A particle in a wavy disc with the harmonics 4, 5 and 6

A hard wall follows (ρ cos t, ρ sin t), with ρ = 1 + 0.05 cos 4t + 0.05 cos 5t + 0.02 cos 6t. Bound the lowest eigenvalue λ of the continuum −∇² inside.

Bounds, including those on the sums u and v, are rounded outwards (lower ones down, upper ones up). Percentages come from the printed bounds.

The area is 1.0027π, so Faber–Krahn gives λ ≥ 5.767. In polar coordinates, these two sums solve −∇²ψ = k²ψ exactly, for k = 2.4 and 2.47:

u = J₀(2.4r) + 0.96 J₄(2.4r) cos 4θ + 3.8 J₅(2.4r) cos 5θ + 7.1 J₆(2.4r) cos 6θ
v = J₀(2.47r) − 0.08 J₁(2.47r) cos θ − 0.03 J₂(2.47r) cos 2θ − 0.02 J₃(2.47r) cos 3θ + 0.82 J₄(2.47r) cos 4θ + 3.1 J₅(2.47r) cos 5θ + 5.4 J₆(2.47r) cos 6θ

Along the part of the wall that symmetry doesn't repeat, with each term rounded to four decimals and left out if that gives zero:

t | r | u on the wall | v on the wall
0° | 1.120 | −0.1371 + 0.0899 + 0.1021 + 0.0447 = 0.0996 | −0.1711 − 0.0337 − 0.0143 − 0.0053 + 0.0842 + 0.0944 + 0.0398 = −0.0060
15° | 1.038 | −0.0439 + 0.0350 + 0.0189 = 0.0100 | −0.0795 − 0.0371 − 0.0118 − 0.0032 + 0.0329 + 0.0175 = −0.0812
30° | 0.912 | 0.1170 − 0.0224 − 0.0351 − 0.0142 = 0.0453 | 0.0817 − 0.0380 − 0.0061 − 0.0212 − 0.0327 − 0.0127 = −0.0290
45° | 0.915 | 0.1131 − 0.0454 − 0.0291 = 0.0386 | 0.0777 − 0.0309 + 0.0024 − 0.0429 − 0.0271 = −0.0208
60° | 1.020 | −0.0222 − 0.0330 + 0.0337 + 0.0267 = 0.0052 | −0.0580 − 0.0197 + 0.0067 + 0.0044 − 0.0310 + 0.0313 + 0.0238 = −0.0425
75° | 1.073 | −0.0854 + 0.0391 + 0.0818 = 0.0355 | −0.1205 − 0.0094 + 0.0121 + 0.0035 + 0.0367 + 0.0757 = −0.0019
90° | 1.030 | −0.0344 + 0.0682 − 0.0282 = 0.0056 | −0.0701 + 0.0136 + 0.0641 − 0.0251 = −0.0175
105° | 0.977 | 0.0319 + 0.0285 − 0.0536 = 0.0068 | −0.0040 + 0.0107 + 0.0112 − 0.0028 + 0.0268 − 0.0498 = −0.0079
120° | 0.970 | 0.0405 − 0.0278 − 0.0269 + 0.0202 = 0.0060 | 0.0046 + 0.0208 + 0.0065 − 0.0039 − 0.0262 − 0.0250 + 0.0180 = −0.0052
135° | 0.985 | 0.0209 − 0.0587 + 0.0408 = 0.0030 | −0.0150 + 0.0290 − 0.0029 − 0.0553 + 0.0379 = −0.0063
150° | 0.998 | 0.0046 − 0.0307 + 0.0530 − 0.0237 = 0.0032 | −0.0312 + 0.0350 − 0.0066 − 0.0289 + 0.0492 − 0.0211 = −0.0036
165° | 1.012 | −0.0125 + 0.0321 − 0.0169 = 0.0027 | −0.0483 + 0.0384 − 0.0116 + 0.0031 + 0.0302 − 0.0156 = −0.0038
180° | 1.020 | −0.0222 + 0.0660 − 0.0675 + 0.0267 = 0.0030 | −0.0580 + 0.0394 − 0.0135 + 0.0044 + 0.0621 − 0.0626 + 0.0238 = −0.0044

A fine grid with a bound on the second derivative proves u ≥ 0.0016 and v ≤ −0.0019 on the whole wall. As v(0) = 1, a nodal domain of v lies inside, so λ ≤ 2.47² = 6.1009. If u were negative somewhere inside, that nodal domain would have the level 2.4², and so by Faber–Krahn an area of at least 1.004π. The area 1.0027π is too small. So u is positive, and by Barta λ ≥ 2.4² = 5.76, which falls short of the first bound. Linear programs for the coefficients, which must leave a margin for the gaps in the grid, give:

highest order | lower | upper | gap/upper | time
0 | 4.61 | 7.26 | 37% | 0.1 s
1 | 5.04 | 6.54 | 23% | 0.2 s
2 | 5.09 | 6.52 | 22% | 0.3 s
4 | 5.28 | 6.44 | 18% | 0.4 s
7 | 5.78 | 6.06 | 4.6% | 0.5 s
11 | 5.86 | 5.98 | 2.0% | 1.0 s
17 | 5.899 | 5.945 | 0.77% | 1.2 s

The best lower bound, 5.899, beats Faber–Krahn by 2.3%.